Two-sided Dirac bounds for a quark with scalar confinement

In the continuum in two dimensions (ħ = c = 1, unit mass), the radial Dirac equations are G′ + κG/r = (1 + S + E − V)F and F′ − κF/r = (1 + S − E + V)G, with V = −0.8/√(r² + 1) and S = 2√r. Bound the lowest level above −1 for κ = −1/2, κ = −3/2 and κ = 1/2. Errors are relative to E.

Bounds are rounded outwards (lower ones down, upper ones up). Errors come from the printed numbers.

Eliminating F shows that Q = ∫[(G′ + κG/r)²/(1 + S + E − V) + (1 + S − E + V)G²] dr vanishes on an eigenfunction. Its denominator is positive for E > −1, as V ≤ S. Completing the square with any guess y(r) for −F/G gives Q ≥ ∫(1 + y²)(L − E)G² dr, where L = V + ((1 + S)(1 − y²) + y′ − 2κy/r)/(1 + y²). So E ≥ inf L. Since Q falls as E rises, any G with Q < 0 at a trial energy puts a level below it (Talman's minimax). Averages are taken in G². From a simple start, and with coefficients from convex optimization, each step adds the term that does best and can be rounded and proved in interval arithmetic, with near ties going to the shorter formula. A few of the others, picked by rank, are compared with it, using unrounded and uncertified optima. The tables give L at a few radii, the lower bound's error, and the time to round and prove it. Errors are measured from the middle of a validated node count's interval.

Take κ = −1/2.
1. With y = 0.3, L = V + (0.91(1 + S) + 0.3/r)/1.09 ≥ 1.83, tightest at r ≈ 0.42.
2. Adding r/(1 + r) removes 98% of the error. That gain would be 96% as large with r e^(−0.5r) and 51% with r/(0.04 + r²). With y = 0.013 + 0.718r/(1 + r), y′ + y/r = 0.013/r + 0.718(2 + r)/(1 + r)² and L ≥ 2.1821, tightest at r ≈ 0.12 and 0.66.
3. Adding r/(1 + r²) removes 54% of the error. That gain would be 72% as large with e^(−2r) and 23% with 1/(0.02 + r). With y = 0.013 + 0.757r/(1 + r) − 0.0317r/(1 + r²), y′ + y/r = 0.013/r + 0.757(2 + r)/(1 + r)² − 0.0634/(1 + r²)² and L ≥ 2.1856, tightest at r ≈ 0.15 and 0.60.
4. Adding e^(−20r) removes 61% of the error. That gain would be 86% as large with r/(0.04 + r²) and 25% with 1/(0.2 + r). With y = 0.011 + 0.758r/(1 + r) − 0.0293r/(1 + r²) − 0.0109e^(−20r), y′ + y/r = 0.011/r + 0.758(2 + r)/(1 + r)² − 0.0586/(1 + r²)² + 0.0109(20 − 1/r)e^(−20r) and L ≥ 2.1874, tightest at r ≈ 0.17, 0.63 and 1.8.
A node count gives 2.188535 < E < 2.188536.
step | L(0.06) | L(0.26) | L(0.55) | L(0.93) | L(2) | error | time
1 | 5.03 | 1.97 | 1.87 | 2.16 | 2.98 | 16% | 20 ms
2 | 2.2114 | 2.1882 | 2.1831 | 2.1869 | 2.2423 | 0.29% | 0.1 s
3 | 2.2198 | 2.1876 | 2.1857 | 2.1871 | 2.1861 | 0.13% | 0.3 s
4 | 2.2064 | 2.1885 | 2.1876 | 2.1883 | 2.1877 | 0.052% | 0.4 s
G = √r e^(−1.5r) has ⟨V + S⟩ ≈ 0.86980 and ⟨1.5²/(3.283 + S − V)⟩ ≈ 0.41304, whose sum is below 1.283, so E ≤ 2.283 (4.3%). G = √r e^(−3.44√(r² + 1.44)) has ⟨V + S⟩ ≈ 0.7717264 and ⟨(3.44r/√(1.44 + r²))²/(3.18891 + S − V)⟩ ≈ 0.4171770, whose sum is below 1.18891, so E ≤ 2.18891 (0.017%). The Schrödinger equation gives about 2.688, rest mass included, which these bounds exclude even without the node count.

Take κ = −3/2.
1. With y = 0.3, L = V + (0.91(1 + S) + 0.9/r)/1.09 ≥ 2.73, tightest at r ≈ 0.82.
2. Adding r/(4 + r²) removes 91% of the error. That gain would be 98% as large with r/√(4 + r²). With y = 0.05 + 1.245r/(4 + r²), y′ + 3y/r = 0.15/r + 2.49(8 + r²)/(4 + r²)² and L ≥ 2.9, tightest at r ≈ 0.42 and 1.1.
3. Adding r/(2 + r) removes 70% of the error. That gain would be 76% as large with e^(−0.5r). With y = 0.046 + 0.3r/(4 + r²) + 0.598r/(2 + r), y′ + 3y/r = 0.138/r + 0.6(8 + r²)/(4 + r²)² + 0.598(8 + 3r)/(2 + r)² and L ≥ 2.9119, tightest at r ≈ 0.59 and 1.5.
A node count gives 2.916929 < E < 2.916930.
step | L(0.3) | L(0.59) | L(0.94) | L(1.4) | L(2) | error | time
1 | 3.74 | 2.83 | 2.75 | 2.94 | 3.25 | 6.4% | 20 ms
2 | 2.918 | 2.907 | 2.904 | 2.916 | 3.066 | 0.58% | 0.1 s
3 | 2.9613 | 2.9120 | 2.9151 | 2.9122 | 2.9216 | 0.17% | 0.2 s
G = r^(3/2) e^(−1.9r) has ⟨V + S⟩ ≈ 1.42195 and ⟨1.9²/(3.977 + S − V)⟩ ≈ 0.55446, whose sum is below 1.977, so E ≤ 2.977 (2.1%). G = r^(3/2) e^(−3.6√(r² + 2.25)) has ⟨V + S⟩ ≈ 1.3461492 and ⟨(3.6r/√(2.25 + r²))²/(3.91715 + S − V)⟩ ≈ 0.5709968, whose sum is below 1.91715, so E ≤ 2.91715 (0.0076%).

Take κ = 1/2.
1. With y = −0.415/r + 0.4, y′ − y/r = 0.83/r² − 0.4/r and L ≥ 2.85, tightest at r ≈ 0.92.
2. Adding r/√(4 + r²) removes 98% of the error. That gain would be 99.8% as large with r/(2 + r). With y = −0.3967/r + 0.223 + 0.3464r/√(4 + r²), y′ − y/r = 0.7934/r² − 0.223/r − 0.3464r²/(4 + r²)^(3/2) and L ≥ 2.9695, tightest at r ≈ 0.11, 0.69 and 1.6.
3. Adding r e^(−5r) removes 60% of the error. That gain would be 95% as large with e^(−10r). With y = −0.3946/r + 0.223 + 0.34244r/√(4 + r²) − 0.108r e^(−5r), y′ − y/r = 0.7892/r² − 0.223/r − 0.34244r²/(4 + r²)^(3/2) + 0.54r e^(−5r) and L ≥ 2.97087, tightest at r ≈ 0.72 and 1.3.
A node count gives 2.971780 < E < 2.971781.
step | L(0.1) | L(0.52) | L(0.92) | L(1.4) | L(2) | error | time
1 | 3.03 | 3.05 | 2.86 | 2.97 | 3.20 | 4.1% | 0.1 s
2 | 2.9700 | 2.9720 | 2.9710 | 2.9702 | 2.9757 | 0.077% | 0.2 s
3 | 2.9825 | 2.97133 | 2.97107 | 2.97098 | 2.9818 | 0.031% | 0.4 s
G = r^(3/2) e^(−1.9r) has ⟨V + S⟩ ≈ 1.42195 and ⟨(2/r − 1.9)²/(4.041 + S − V)⟩ ≈ 0.61799, whose sum is below 2.041, so E ≤ 3.041 (2.3%). G = r^(3/2) e^(−4.18√(r² + 4)) has ⟨V + S⟩ ≈ 1.3824024 and ⟨(2/r − 4.18r/√(4 + r²))²/(3.97191 + S − V)⟩ ≈ 0.5894994, whose sum is below 1.97191, so E ≤ 2.97191 (0.0044%).

Without the node counts, the best bounds above put E(−3/2) − E(−1/2) between 0.7229 and 0.7298, and E(1/2) − E(−3/2) between 0.0537 and 0.0601, which fixes the sign of this spin–orbit splitting.